# A lower bound from separate bonds, with squares for the couplings between them: two C–C π bonds of pentalene

Pentalene (C₈H₆, SMILES C1=CC2=CC=CC2=C1, with its heavy atoms numbered from the left). Bond lengths in Å: C5–C6, C7–C8 1.35. We keep 4 electrons in 4 atom-centred combinations of RHF/6-31G orbitals, and freeze the other 50. They are 1 = p(C5), 2 = p(C6), 3 = p(C7), 4 = p(C8). Only the Coulomb integrals (pp|qq) are kept, and the mean field of the others is included in h.

H = Σ h_pq E_pq + ½ Σ (pq|rs) (E_pq E_rs − δ_qr E_ps), where E_pq = a†_p↑ a_q↑ + a†_p↓ a_q↓. It is defined by these rounded integrals, in units of 10 millihartree, with h_pq = h_qp and (pq|rs) = (qp|rs) = (rs|pq). Any others are zero.
h11 = −108, h22 = −119, h33 = −119, h44 = −97, h12 = −16, h13 = 3, h23 = −13, h24 = 1, h34 = −17
(11|11) = 60, (11|22) = 33, (11|33) = 22, (11|44) = 14, (22|22) = 61, (22|33) = 31, (22|44) = 19, (33|33) = 61, (33|44) = 33, (44|44) = 59

Proved bounds are rounded outwards, the gaps between them come from the printed numbers, and a number after “at most” is rounded up. Means, estimates and other approximate numbers below are rounded one at a time, so a list of them can miss its exact total in the last digit, and one that shows as zero may just be small. The bounds and gains that are used to compare choices come from unrounded coefficients, so a proof with rounded ones can differ from them. Choices that are combined are tuned again together, so their gains do not simply add.

The aim is to bound the lowest energy E of 4 electrons from below, while solving nothing larger than two orbitals. Write E12 for E_pq with p = 1 and q = 2, n1 = E11, T12 = E12 + E21, d1 = n1 (n1 − 1)/2 for double occupation, and |X|² = X†X.

## Choosing the fragments

Keep together pairs of orbitals that form bonds in the Hartree–Fock state, and give each fragment the number of electrons that it has there, rounded:
A: orbitals 1 and 2, joined by h12 = −16, with two electrons
B: orbitals 3 and 4, joined by h34 = −17, with two electrons
Solving each bond in the mean field of the rest gives occupations near m = (1, 1, 1, 1). The potential that these put on each orbital from the other fragments is (36, 50, 53, 33). Measure each fragment's excess of electrons Q, and each bond's dipole D, from them:
QA = n1 + n2 − 2, QB = n3 + n4 − 2
DA = (n1 − n2)/2, DB = (n3 − n4)/2

Then, with the mean field's double counting as the constant,
H = −86 + HA + HB + W + 3 T13 − 13 T23 + T24
HA = −72 n1 − 69 n2 + 60 d1 + 61 d2 + 33 n1 n2 − 16 T12
HB = −66 n3 − 64 n4 + 61 d3 + 59 d4 + 33 n3 n4 − 17 T34
W = 21.5 QA QB + 10 QA DB − 7 QB DA − 4 DA DB

## A trial state

Each bond's lowest singlet comes from a 3 × 3 matrix. With the electrons created in the order of their orbitals, up before down, the fragments' states are close to
φA = 35|20⟩ + 50|↑↓⟩ − 50|↓↑⟩ + 31|02⟩, with ⟨HA⟩ ≈ −129.15 and ⟨DA²⟩ ≈ 0.30
φB = 35|20⟩ + 50|↑↓⟩ − 50|↓↑⟩ + 33|02⟩, with ⟨HB⟩ ≈ −120.09 and ⟨DB²⟩ ≈ 0.32
From the unrounded means, their product Φ has an energy of about −335.24. Mixing in a little of what the couplings do to it, in amounts that are tuned numerically with the whole of H, gives
ψ = (1 + 0.07 DA DB − 0.09 E13 + 0.17 E23 + 0.04 E24 + 0.02 E31 + 0.12 E32 − 0.06 E42) Φ
and summing exactly over its determinants shows that E ≤ −338.69.

## A first bound

Each T lies between −2 and 2, so the hops between fragments contribute at least −34. W has only cross terms, and since 2xy ≥ −x² − y², it becomes a sum of squares once enough of each Q² and D² is added. What is added is subtracted from that fragment's Hamiltonian. The amounts are tuned numerically. A Q² costs nothing so long as the fragment still prefers its own number of electrons, but a D² costs its mean value, so the tuning keeps those small.

Completing squares exactly, with the last Q eliminated, confirms that
W + 27.2 QA² + 27.6 QB² + 3 DA² + 3.3 DB² ≥ 0.
Subtract from each fragment's Hamiltonian all the terms that were added for it to complete squares, and also μQ, with μ = −5, which changes nothing as the Q add up to zero. Its lowest levels with each number of electrons, rounded down, are then these.

| fragment | 0 | 1 | 2 | 3 | 4 |
| --- | --- | --- | --- | --- | --- |
| A | −118.80 | −119.53 | −130.10 | −124.08 | −127.80 |
| B | −120.40 | −115.46 | −121.17 | −109.43 | −108.40 |

Adding the lowest of each gives E ≥ −86 − 34 − 130.1 − 121.17 = −371.27.

The lower bound is at most 32.58 below the upper bound. Evaluating each nonnegative part in ψ shows where that slack lies.

| part | slack |
| --- | --- |
| the bound on the hops | 27.79 |
| the quadratic form | 3.73 |
| fragment A, above its lowest level | 0.51 |
| fragment B, above its lowest level | 0.54 |
| rounding of the total and of the rows above | 0.01 |

## What to improve

The couplings lower the energy from Φ to ψ by only about 3.45, as they act at second order, while this bound pays for them at first order. The cure is to use squares whose large part gives zero on Φ.

For the hops, it may help to use each bond's bonding and antibonding orbitals, which are nearly full and nearly empty unless the bond is stretched. Name them after the bond, with a star for antibonding. Before normalizing, simple ones are
A = (1, 1) and A* = (1, −1) on orbitals 1 and 2, with ⟨nA*⟩ ≈ 0.08 in φA
B = (1, 1) and B* = (1, −1) on orbitals 3 and 4, with ⟨nB*⟩ ≈ 0.07 in φB
Between the normalized orbitals, the hops are
−4.5 T(A, B) − 5.5 T(A, B*) + 7.5 T(A*, B) + 8.5 T(A*, B*)

With the best coefficients, better squares would gain this much (computed, not proved).

| better squares for | gain |
| --- | --- |
| the hops as they stand | 10.98 |
| the hops in terms of bonding and antibonding orbitals | 18.14 |
| the dipoles | 1.87 |

Combined with the dipoles, the two ways of treating the hops would gain about 16.43 and 21.02 in all, when tuned together. Treat the hops in terms of bonding and antibonding orbitals and the dipoles.

Besides rounding, two things can make a proof fall short: its tuning leaves safety margins, and it doesn't split a coupling between two fragments if either unrounded part would be under a fifth of it.

## Squares for the hops that Pauli's principle blocks

A hop τ T between two nearly full orbitals p and q can hardly act. Summing over spin, |α a_p† − τ a_q†|²/α = τ T_pq + α (2 − n_p) + (τ²/α)(2 − n_q), in which both new terms nearly vanish on Φ. Between two nearly empty orbitals, use |α a_p + τ a_q|²/α in the same way. With α tuned, and rounding up,
−4.5 T(A, B) + 4.8(2 − nA) + 4.22(2 − nB) ≥ 0
8.5 T(A*, B*) + 7.6 nA* + 9.51 nB* ≥ 0

## Squares for the charge transfer

Let [Q > 0] and [Q < 0] project on too many and too few electrons in the fragment of orbital p. Removing an electron from p either starts from Q > 0 or ends at Q < 0, so, summing over spin,
|α a_p [Q > 0] + τ a_q|²/α + |α′ a_p† [Q < 0] − τ a_q†|²/α′ = τ T_pq + α n_p [Q > 0] + (τ²/α) n_q + α′ (2 − n_p) [Q < 0] + (τ²/α′)(2 − n_q).
The terms with α and α′ act only on ionized fragments, whose levels have room to come down. A hop's coefficient can be split into a part τ for each of its ends, to use the room in both fragments. With tuned values, and rounding up,
−2 T(A, B*) + 1.94 nA [QA > 0] + 2.07 nB* + 6.4(2 − nA) [QA < 0] + 0.63(2 − nB*) ≥ 0
−3.5 T(A, B*) + 11 nB* [QB > 0] + 1.12 nA + 3.4(2 − nB*) [QB < 0] + 3.61(2 − nA) ≥ 0
3.5 T(A*, B) + 8.3 nA* [QA > 0] + 1.48 nB + 4.36(2 − nA*) [QA < 0] + 2.81(2 − nB) ≥ 0
4 T(A*, B) + 5.04 nB [QB > 0] + 3.18 nA* + 9.76(2 − nB) [QB < 0] + 1.64(2 − nA*) ≥ 0

## Squares for the dispersion

Give half of each product of two dipoles to each of its bonds. The terms of W with a dipole are then Σ D V, where the fields are
VA = −7 QB − 2 DB
VB = 10 QA − 2 DA
D doesn't vanish on a bond's state φ, but the anti-Hermitian current E_pq − E_qp excites φ in nearly the same way. So R = D + y (E_pq − E_qp) nearly annihilates it, when y minimizes the length of Rφ:
RA = DA − 0.33(E12 − E21), with ⟨|RA|²⟩ ≈ 0.002 in φA
RB = DB − 0.34(E34 − E43), with ⟨|RB|²⟩ ≈ 0.000 in φB
The current drops out of the cross term of the square w |R + V/2w|² = w |R|² + D V + V²/4w, because it commutes with V. That replaces D V by −V²/4w, a polarization energy, and subtracts w |R|² from the bond's Hamiltonian. So w can grow until that brings one of the bond's other levels down to φ. Tuning all the coefficients together gives w = 8.8 for A and w = 12.6 for B. What is left of W is its terms with two Q, which we call W′.

## The improved bound

Completing squares exactly, with the last Q eliminated, confirms that
W′ − VA²/35.2 − VB²/50.4 + 15 QA² + 10.5 QB² + 0.7 DA² + 0.8 DB² ≥ 0.
Subtract from each fragment's Hamiltonian all the terms that were added for it to complete squares, and also μQ, with μ = −7, which changes nothing as the Q add up to zero. Its lowest levels with each number of electrons, rounded down, are then these.

| fragment | 0 | 1 | 2 | 3 | 4 |
| --- | --- | --- | --- | --- | --- |
| A | −115.62 | −137.15 | −137.59 | −137.20 | −119.28 |
| B | −97.64 | −126.70 | −127.04 | −126.28 | −94.20 |

Adding the lowest of each gives E ≥ −86 − 137.59 − 127.04 = −350.63.

The lower bound is at most 11.94 below the upper bound. Evaluating each nonnegative part in ψ shows where that slack lies.

| part | slack |
| --- | --- |
| the squares for T(A, B) | 0.83 |
| the squares for T(A, B*) | 2.69 |
| the squares for T(A*, B) | 3.64 |
| the squares for T(A*, B*) | 1.51 |
| the square with RA | 0.10 |
| the square with RB | 0.09 |
| the quadratic form | 0.43 |
| fragment A, above its lowest level | 1.35 |
| fragment B, above its lowest level | 1.30 |

## Result

So −350.63 ≤ E ≤ −338.69 is proved for this Hamiltonian. The window is 11.94 wide (about 119 millihartree). Diagonalizing in floating point gives E ≈ −339.06, which isn't part of the proof.

# The same method for two C–C π bonds and two C–H σ bonds of cis-hex-3-ene-1,5-diyne

cis-hex-3-ene-1,5-diyne (C₆H₄, SMILES C#C/C=C\C#C, with its heavy atoms numbered from the left). Bond lengths in Å: C1–C2 1.20; C3–C4 1.34; C3–H8, C4–H9 1.08. We keep 8 electrons in 8 atom-centred combinations of RHF/6-31G orbitals, and freeze the other 32. They are 1 = sp(C3→H8), 2 = s(H8), 3 = sp(C4→H9), 4 = s(H9), 5 = p(C3), 6 = p(C4), 7 = p(C1), 8 = p(C2). Only the Coulomb integrals (pp|qq) and the larger exchange integrals (pq|pq) are kept, and the mean field of the others is included in h. Off-diagonal elements of h that are smaller than 20 millihartree are dropped.

H = Σ h_pq E_pq + ½ Σ (pq|rs) (E_pq E_rs − δ_qr E_ps), where E_pq = a†_p↑ a_q↑ + a†_p↓ a_q↓. It is defined by these rounded integrals, in millihartree, with h_pq = h_qp and (pq|rs) = (qp|rs) = (rs|pq). Any others are zero.
h11 = −2980, h22 = −2288, h33 = −2812, h44 = −2164, h55 = −2769, h66 = −2604, h77 = −1646, h88 = −2153, h12 = −419, h13 = −85, h14 = 33, h23 = 33, h24 = −28, h34 = −419, h56 = −161, h57 = 30, h58 = −146, h78 = −187
(11|11) = 818, (11|22) = 500, (11|33) = 314, (11|44) = 233, (11|55) = 618, (11|66) = 313, (11|77) = 188, (11|88) = 315, (22|22) = 818, (22|33) = 233, (22|44) = 204, (22|55) = 376, (22|66) = 227, (22|77) = 156, (22|88) = 231, (33|33) = 818, (33|44) = 500, (33|55) = 319, (33|66) = 615, (33|77) = 138, (33|88) = 196, (44|44) = 818, (44|55) = 230, (44|66) = 376, (44|77) = 112, (44|88) = 150, (55|55) = 614, (55|66) = 330, (55|77) = 189, (55|88) = 322, (66|66) = 608, (66|77) = 143, (66|88) = 205, (77|77) = 625, (77|88) = 354, (88|88) = 653
(15|15) = 69, (36|36) = 68

The aim is to bound the lowest energy E of 8 electrons from below, while solving nothing larger than two orbitals.

An exchange integral K = (pq|pq) contributes −½ K n_p n_q − 2K S_p·S_q + K P_pq to H, where S_p is the spin in orbital p and P_pq = (E_pq² + E_qp²)/2 moves a pair. Between fragments, count its first term as part of the Coulomb repulsion.

## Choosing the fragments

Keep together pairs of orbitals that form bonds in the Hartree–Fock state, and give each fragment the number of electrons that it has there, rounded:
A: orbitals 1 and 2, joined by h12 = −419, with two electrons
B: orbitals 3 and 4, joined by h34 = −419, with two electrons
C: orbitals 5 and 6, joined by h56 = −161, with two electrons
F: orbitals 7 and 8, joined by h78 = −187, with two electrons
Solving each bond in the mean field of the rest gives occupations near m = (1.1, 0.9, 1.1, 0.9, 1, 1, 1, 1). The potential that these put on each orbital from the other fragments is (1954.6, 1429.9, 1789.1, 1307.9, 2049.15, 1874.1, 931.8, 1432). Measure each fragment's excess of electrons Q, and each bond's dipole D, from them:
QA = n1 + n2 − 2, QB = n3 + n4 − 2, QC = n5 + n6 − 2, QF = n7 + n8 − 2
DA = (n1 − n2)/2 − 0.1, DB = (n3 − n4)/2 − 0.1, DC = (n5 − n6)/2, DF = (n7 − n8)/2

Then, with the mean field's double counting as the constant,
H = −6434.57 + HA + HB + HC + HF + W − 85 T13 + 33 T14 + 33 T23 − 28 T24 + 30 T57 − 146 T58 − 138 S1·S5 + 69 P15 − 136 S3·S6 + 68 P36
HA = −1025.4 n1 − 858.1 n2 + 818 d1 + 818 d2 + 500 n1 n2 − 419 T12
HB = −1022.9 n3 − 856.1 n4 + 818 d3 + 818 d4 + 500 n3 n4 − 419 T34
HC = −719.85 n5 − 729.9 n6 + 614 d5 + 608 d6 + 330 n5 n6 − 161 T56
HF = −714.2 n7 − 721 n8 + 625 d7 + 653 d8 + 354 n7 n8 − 187 T78
W = 246 QA QB + 374.875 QA QC + 222.5 QA QF + 55 QA DB + 209.75 QA DC − 101 QA DF + 376.5 QB QC + 149 QB QF + 55 QB DA − 204 QB DC − 48 QB DF + 214.75 QC QF + 146.75 QC DA + 147 QC DB − 97.5 QC DF + 58 QF DA + 36 QF DB + 81.5 QF DC + 52 DA DB + 121.5 DA DC − 52 DA DF − 116 DB DC − 20 DB DF − 71 DC DF

## A trial state

Each bond's lowest singlet comes from a 3 × 3 matrix. With the electrons created in the order of their orbitals, up before down, the fragments' states are close to
φA = 49|20⟩ + 50|↑↓⟩ − 50|↓↑⟩ + 35|02⟩, with ⟨HA⟩ ≈ −2088.7 and ⟨DA²⟩ ≈ 0.40
φB = 49|20⟩ + 50|↑↓⟩ − 50|↓↑⟩ + 35|02⟩, with ⟨HB⟩ ≈ −2084.1 and ⟨DB²⟩ ≈ 0.40
φC = 32|20⟩ + 50|↑↓⟩ − 50|↓↑⟩ + 34|02⟩, with ⟨HC⟩ ≈ −1330.7 and ⟨DC²⟩ ≈ 0.30
φF = 35|20⟩ + 50|↑↓⟩ − 50|↓↑⟩ + 34|02⟩, with ⟨HF⟩ ≈ −1339.0 and ⟨DF²⟩ ≈ 0.32
From the unrounded means, their product Φ has an energy of about −13276.9. Mixing in a little of what the couplings do to it, in amounts that are tuned numerically with the whole of H, gives
ψ = (1 − 0.03 DA DB − 0.07 DA DC + 0.03 DA DF + 0.07 DB DC + 0.09 DC DF + 0.03 E13 − 0.02 E23 + 0.03 E31 − 0.02 E41 + 0.03 E57 + 0.14 E58 − 0.06 E68 − 0.08 E75 + 0.16 E85 + 0.05 E86) Φ
and summing exactly over its determinants shows that E ≤ −13322.1.

## A first bound

Each T lies between −2 and 2, so the hops between fragments contribute at least −710. Each P_pq − 2 S_p·S_q is at least −1, as its two parts act on different occupations, so the exchange contributes at least −137.

Completing squares exactly, with the last Q eliminated, confirms that
W + 511 QA² + 511 QB² + 276 QC² + 305 QF² + 82 DA² + 94 DB² + 215 DC² + 24 DF² ≥ 0.
Subtract from each fragment's Hamiltonian all the terms that were added for it to complete squares, and also μQ, with μ = −33, which changes nothing as the Q add up to zero. Its lowest levels with each number of electrons, rounded down, are then these.

| fragment | 0 | 1 | 2 | 3 | 4 |
| --- | --- | --- | --- | --- | --- |
| A | −2110.9 | −1932.9 | −2122.8 | −1932.4 | −2109.9 |
| B | −2111.0 | −1933.5 | −2123.3 | −1928.5 | −2101.0 |
| C | −1170.0 | −1248.8 | −1410.7 | −1361.6 | −1395.5 |
| F | −1286.0 | −1248.7 | −1346.9 | −1271.2 | −1330.4 |

Adding the lowest of each gives E ≥ −6434.57 − 710 − 137 − 2122.8 − 2123.3 − 1410.7 − 1346.9 = −14285.27.

The lower bound is at most 963.2 below the upper bound.

| part | slack |
| --- | --- |
| the bound on the hops | 632.7 |
| the bound on the exchange | 137.0 |
| the quadratic form | 160.6 |
| fragment A, above its lowest level | 2.3 |
| fragment B, above its lowest level | 2.5 |
| fragment C, above its lowest level | 22.0 |
| fragment F, above its lowest level | 6.1 |

## What to improve

The couplings lower the energy from Φ to ψ by only about 45.2, as they act at second order, while this bound pays for them at first order.

For the hops, it may help to use each bond's bonding and antibonding orbitals, which are nearly full and nearly empty unless the bond is stretched. Before normalizing, simple ones are
A = (1, 1) and A* = (1, −1) on orbitals 1 and 2, with ⟨nA*⟩ ≈ 0.03 in φA
B = (1, 1) and B* = (1, −1) on orbitals 3 and 4, with ⟨nB*⟩ ≈ 0.03 in φB
C = (1, 1) and C* = (1, −1) on orbitals 5 and 6, with ⟨nC*⟩ ≈ 0.08 in φC
F = (1, 1) and F* = (1, −1) on orbitals 7 and 8, with ⟨nF*⟩ ≈ 0.07 in φF
Between the normalized orbitals, the hops are
−23.5 T(A, B) − 28.5 T(A, B*) − 28.5 T(A*, B) − 89.5 T(A*, B*) − 58 T(C, F) + 88 T(C, F*) − 58 T(C*, F) + 88 T(C*, F*)

With the best coefficients, better squares would gain this much (computed, not proved).

| better squares for | gain |
| --- | --- |
| the hops as they stand | 343.7 |
| the hops in terms of bonding and antibonding orbitals | 529.9 |
| the exchange | 108.4 |
| the dipoles | 143.7 |

Combined with the exchange and the dipoles, the two ways of treating the hops would gain about 603.2 and 731.6 in all, when tuned together. Treat the hops in terms of bonding and antibonding orbitals, the exchange and the dipoles.

## Squares for the hops that Pauli's principle blocks

With α tuned, and rounding up,
−23.5 T(A, B) + 20.9(2 − nA) + 26.5(2 − nB) ≥ 0
−89.5 T(A*, B*) + 86.1 nA* + 93.1 nB* ≥ 0
−58 T(C, F) + 49.5(2 − nC) + 68(2 − nF) ≥ 0
88 T(C*, F*) + 67.4 nC* + 115 nF* ≥ 0

## Squares for the charge transfer

With tuned values, and rounding up,
−9.5 T(A, B*) + 15 nA [QA > 0] + 6.1 nB* + 69(2 − nA) [QA < 0] + 1.4(2 − nB*) ≥ 0
−19 T(A, B*) + 141 nB* [QB > 0] + 2.6 nA + 31(2 − nB*) [QB < 0] + 11.7(2 − nA) ≥ 0
−28.5 T(A*, B) + 202 nA* [QA > 0] + 4.1 nB + 37(2 − nA*) [QA < 0] + 22(2 − nB) ≥ 0
19 T(C, F*) + 18.3 nC [QC > 0] + 19.8 nF* + 39(2 − nC) [QC < 0] + 9.3(2 − nF*) ≥ 0
69 T(C, F*) + 148 nF* [QF > 0] + 32.2 nC + 78.8(2 − nF*) [QF < 0] + 60.5(2 − nC) ≥ 0
−13.5 T(C*, F) + 28 nC* [QC > 0] + 6.6 nF + 16(2 − nC*) [QC < 0] + 11.4(2 − nF) ≥ 0
−44.5 T(C*, F) + 67.4 nF [QF > 0] + 29.4 nC* + 93.4(2 − nF) [QF < 0] + 21.3(2 − nC*) ≥ 0

## Squares for the exchange

The spin S_p of one orbital in a bond turns the bond's singlet into its triplet. So does the anti-Hermitian spin current S_pq − S_qp, where S_pq = ½ a_p† σ a_q with σ the Pauli matrices. A combination Y of the two annihilates the singlet if, apart from its sign, the current's coefficient is the covalent amplitude divided by the sum of the ionic ones. Rounding that gives
Y1 = S1 − 0.6(S12 − S21)
Y3 = S3 − 0.6(S34 − S43)

For a spin S_r in another fragment, summing over components, |α Y_p + ½ τ S_r|²/α = τ S_p·S_r + α |Y_p|² + (τ²/4α) S_r², and α can grow until an excited level of p's fragment comes down to its ground state. With tuned values, and rounding up,
−138 S1·S5 + 308|Y1|² + 15.5 S5² ≥ 0
−136 S3·S6 + 376|Y3|² + 12.3 S6² ≥ 0

Removing a pair from orbital p, with b_p = a_p↓ a_p↑, either starts from Q > 0 in its fragment or ends at Q < −1. With brackets for the projectors on these, and e_p = 1 − n_p + d_p for an empty orbital, the squares |α b_p [Q > 0] + τ b_q|²/α + |α′ b_p† [Q < −1] + τ b_q†|²/α′ give, after rounding up,
69 P15 + 141 d1 [QA > 0] + 33.8 d5 + 445 e1 [QA < −1] + 10.7 e5 ≥ 0
68 P36 + 204 d3 [QB > 0] + 22.7 d6 + 429 e3 [QB < −1] + 10.8 e6 ≥ 0

## Squares for the dispersion

The terms of W with a dipole are then Σ D V, where the fields are
VA = 55 QB + 146.75 QC + 58 QF + 26 DB + 60.75 DC − 26 DF
VB = 55 QA + 147 QC + 36 QF + 26 DA − 58 DC − 10 DF
VC = 209.75 QA − 204 QB + 81.5 QF + 60.75 DA − 58 DB − 35.5 DF
VF = −101 QA − 48 QB − 97.5 QC − 26 DA − 10 DB − 35.5 DC
D doesn't vanish on a bond's state φ, but the anti-Hermitian current E_pq − E_qp excites φ in nearly the same way. So R = D + y (E_pq − E_qp) nearly annihilates it, when y minimizes the length of Rφ:
RA = DA − 0.41(E12 − E21), with ⟨|RA|²⟩ ≈ 0.002 in φA
RB = DB − 0.41(E34 − E43), with ⟨|RB|²⟩ ≈ 0.002 in φB
RC = DC − 0.33(E56 − E65), with ⟨|RC|²⟩ ≈ 0.000 in φC
RF = DF − 0.34(E78 − E87), with ⟨|RF|²⟩ ≈ 0.000 in φF
Tuning all the coefficients together gives w = 313 for A, w = 241 for B, w = 220 for C and w = 125 for F.

## The improved bound

Completing squares exactly, with the last Q eliminated, confirms that
W′ − VA²/1252 − VB²/964 − VC²/880 − VF²/500 + 296 QA² + 330 QB² + 226 QC² + 42 QF² + 22 DA² + 27 DB² + 21 DC² + 17 DF² ≥ 0.
Subtract from each fragment's Hamiltonian all the terms that were added for it to complete squares, and also μQ, with μ = −91, which changes nothing as the Q add up to zero. Its lowest levels with each number of electrons, rounded down, are then these.

| fragment | 0 | 1 | 2 | 3 | 4 |
| --- | --- | --- | --- | --- | --- |
| A | −2091.6 | −2102.5 | −2108.1 | −2101.2 | −1888.8 |
| B | −2095.5 | −2105.7 | −2111.4 | −2105.6 | −1955.3 |
| C | −1480.1 | −1495.0 | −1501.4 | −1498.0 | −1486.6 |
| F | −871.8 | −1400.9 | −1404.1 | −1398.1 | −876.0 |

Adding the lowest of each gives E ≥ −6434.57 − 2108.1 − 2111.4 − 1501.4 − 1404.1 = −13559.57.

The lower bound is at most 237.5 below the upper bound.

| part | slack |
| --- | --- |
| the squares for T(A, B) | 1.6 |
| the squares for T(A, B*) | 6.0 |
| the squares for T(A*, B) | 6.3 |
| the squares for T(A*, B*) | 3.7 |
| the squares for T(C, F) | 10.4 |
| the squares for T(C, F*) | 54.2 |
| the squares for T(C*, F) | 42.5 |
| the squares for T(C*, F*) | 16.9 |
| the squares for S1·S5 | 8.0 |
| the squares for P15 | 7.0 |
| the squares for S3·S6 | 6.5 |
| the squares for P36 | 5.4 |
| the square with RA | 1.3 |
| the square with RB | 1.7 |
| the square with RC | 2.8 |
| the square with RF | 1.7 |
| the quadratic form | 24.6 |
| fragment A, above its lowest level | 2.1 |
| fragment B, above its lowest level | 1.8 |
| fragment C, above its lowest level | 18.0 |
| fragment F, above its lowest level | 14.8 |
| rounding of the total and of the rows above | 0.2 |

## Result

So, rounding outwards, −13559.6 ≤ E ≤ −13322.1 is proved for this Hamiltonian. The window is 237.5 millihartree wide. Diagonalizing in floating point gives E ≈ −13331.2, which isn't part of the proof.